The Neumann gap of a polyomino of 25 squares

· · · · A · ·
B C · D E F ·
G H I J K L M
· · N O P Q ·
· R S T U V ·
W X · · · Y ·

With ∂ψ/∂n = 0 on the boundary of these 25 unit squares, the continuum −∇² has λ₁ = 0. Bound λ₂. Does the Payne–Weinberger bound for convex regions survive?

Bounds are rounded outwards (lower ones down, upper ones up). Widths come from the printed bounds.

Let m be the mean of ψ on a square. Over adjacent pairs, Σ(m − m′)² ≤ ∫|∇ψ|², and the variance within the squares is at most ∫|∇ψ|²/π². Adding the variances between and within them gives 1/λ₂ ≤ 1/a + 1/π², where a is the gap of the squares' graph Laplacian.

Dropping BG, EK, FL, NO, OP, PQ, ST, TU and UV leaves a tree. Join every pair of squares by its path. By Cauchy–Schwarz, 25/a is at most the largest total length of the paths through one link.

link | smaller side | sizes | each side's summed distances to it | total length
IJ | BCGHINRSWX | 10, 15 | 23, 35 | 10×15 + 15×23 + 10×35 = 845
JK | KLMPQUVY | 8, 17 | 15, 45 | 8×17 + 17×15 + 8×45 = 751
IN | NRSWX | 5, 20 | 10, 58 | 5×20 + 20×10 + 5×58 = 590
KL | LMQVY | 5, 20 | 7, 65 | 5×20 + 20×7 + 5×65 = 565
NS | RSWX | 4, 21 | 6, 78 | 4×21 + 21×6 + 4×78 = 522
RS | RWX | 3, 22 | 3, 99 | 3×22 + 22×3 + 3×99 = 429
HI | BCGH | 4, 21 | 4, 65 | 4×21 + 21×4 + 4×65 = 428
DJ | ADEF | 4, 21 | 5, 59 | 4×21 + 21×5 + 4×59 = 425
LQ | QVY | 3, 22 | 3, 86 | 3×22 + 22×3 + 3×86 = 390
DE | AEF | 3, 22 | 2, 80 | 3×22 + 22×2 + 3×80 = 350
RX | WX | 2, 23 | 1, 121 | 2×23 + 23×1 + 2×121 = 311
QV | VY | 2, 23 | 1, 108 | 2×23 + 23×1 + 2×108 = 285
CH | BC | 2, 23 | 1, 87 | 2×23 + 23×1 + 2×87 = 243
KP | PU | 2, 23 | 1, 74 | 2×23 + 23×1 + 2×74 = 217
JO | OT | 2, 23 | 1, 65 | 2×23 + 23×1 + 2×65 = 199
WX | W | 1, 24 | 0, 144 | 24 + 144 = 168
VY | Y | 1, 24 | 0, 131 | 24 + 131 = 155
BC | B | 1, 24 | 0, 110 | 24 + 110 = 134
AE | A | 1, 24 | 0, 103 | 24 + 103 = 127
EF | F | 1, 24 | 0, 103 | 24 + 103 = 127
PU | U | 1, 24 | 0, 97 | 24 + 97 = 121
LM | M | 1, 24 | 0, 91 | 24 + 91 = 115
GH | G | 1, 24 | 0, 89 | 24 + 89 = 113
OT | T | 1, 24 | 0, 88 | 24 + 88 = 112

So a ≥ 5/169 and λ₂ ≥ 0.0294. The full Laplacian has the diagonal (1, 2, 2, 2, 4, 2, 2, 3, 3, 4, 4, 4, 1, 3, 4, 4, 3, 2, 3, 3, 3, 3, 1, 2, 1). With 0.132 taken off it, the pivots are 0.868, 1.87, 1.33, 1.87, 2.18, 1.41, 1.12, 0.360, 0.088, −8.27, 3.47, 2.68, 0.495, 5.71, 3.97, 3.15, 1.60, 1.87, 2.13, 2.15, 1.91, 1.39, 0.868, 0.013, 0.082. Only J's is negative, so a > 0.132 and λ₂ ≥ 0.130. From above, try a bilinear ψ with these corner values:

  ·   ·   ·   ·  −8  −8   ·   ·
 24  22  22  −4  −6  −8  −9   ·
 24  22  15   0  −5  −8 −10 −11
 24  21   9   2  −4  −8 −10 −11
  ·   2   2   0  −4  −8  −9   ·
  3   3   2  −1  −5  −9 −10   ·
  3   3   3   ·   · −11 −10   ·

Summed from A to Y, ∫|∇ψ|² = (16 + 24 + 196 + 120 + 40 + 16 + 40 + 640 + 814 + 196 + 76 + 24 + 6 + 268 + 160 + 96 + 16 + 4 + 40 + 102 + 102 + 12 + 0 + 4 + 10)/6 = 1511/3, ∫ψ² = (2032 + 19056 + 14848 + 564 + 1660 + 2764 + 18652 + 10414 + 1912 + 208 + 1444 + 2928 + 3972 + 508 + 160 + 1344 + 2764 + 184 + 40 + 276 + 1572 + 2922 + 324 + 274 + 3604)/36 = 47213/18 and ∫ψ = 11/4. Without its mean, ψ gives λ₂ ≤ 0.193. On triangles of diameter h, Crouzeix–Raviart elements with Liu's correction, and conforming linear ones, give these lower and upper bounds:

h | edges | lower | upper | width/upper | time
1 | 167 | 0.149 | 0.195 | 24% | 10 ms
1/2 | 634 | 0.162 | 0.181 | 10% | 30 ms
1/4 | 2468 | 0.1680 | 0.1752 | 4.1% | 60 ms
1/8 | 9736 | 0.1701 | 0.1730 | 1.7% | 0.4 s (also bounding λ₃ to λ₆)

The farthest corners are 7 apart across and 4 in height. For a convex region, Payne and Weinberger would give λ₂ ≥ π²/65 ≥ 0.151. Here it happens to hold, since λ₂ ≥ 0.1701.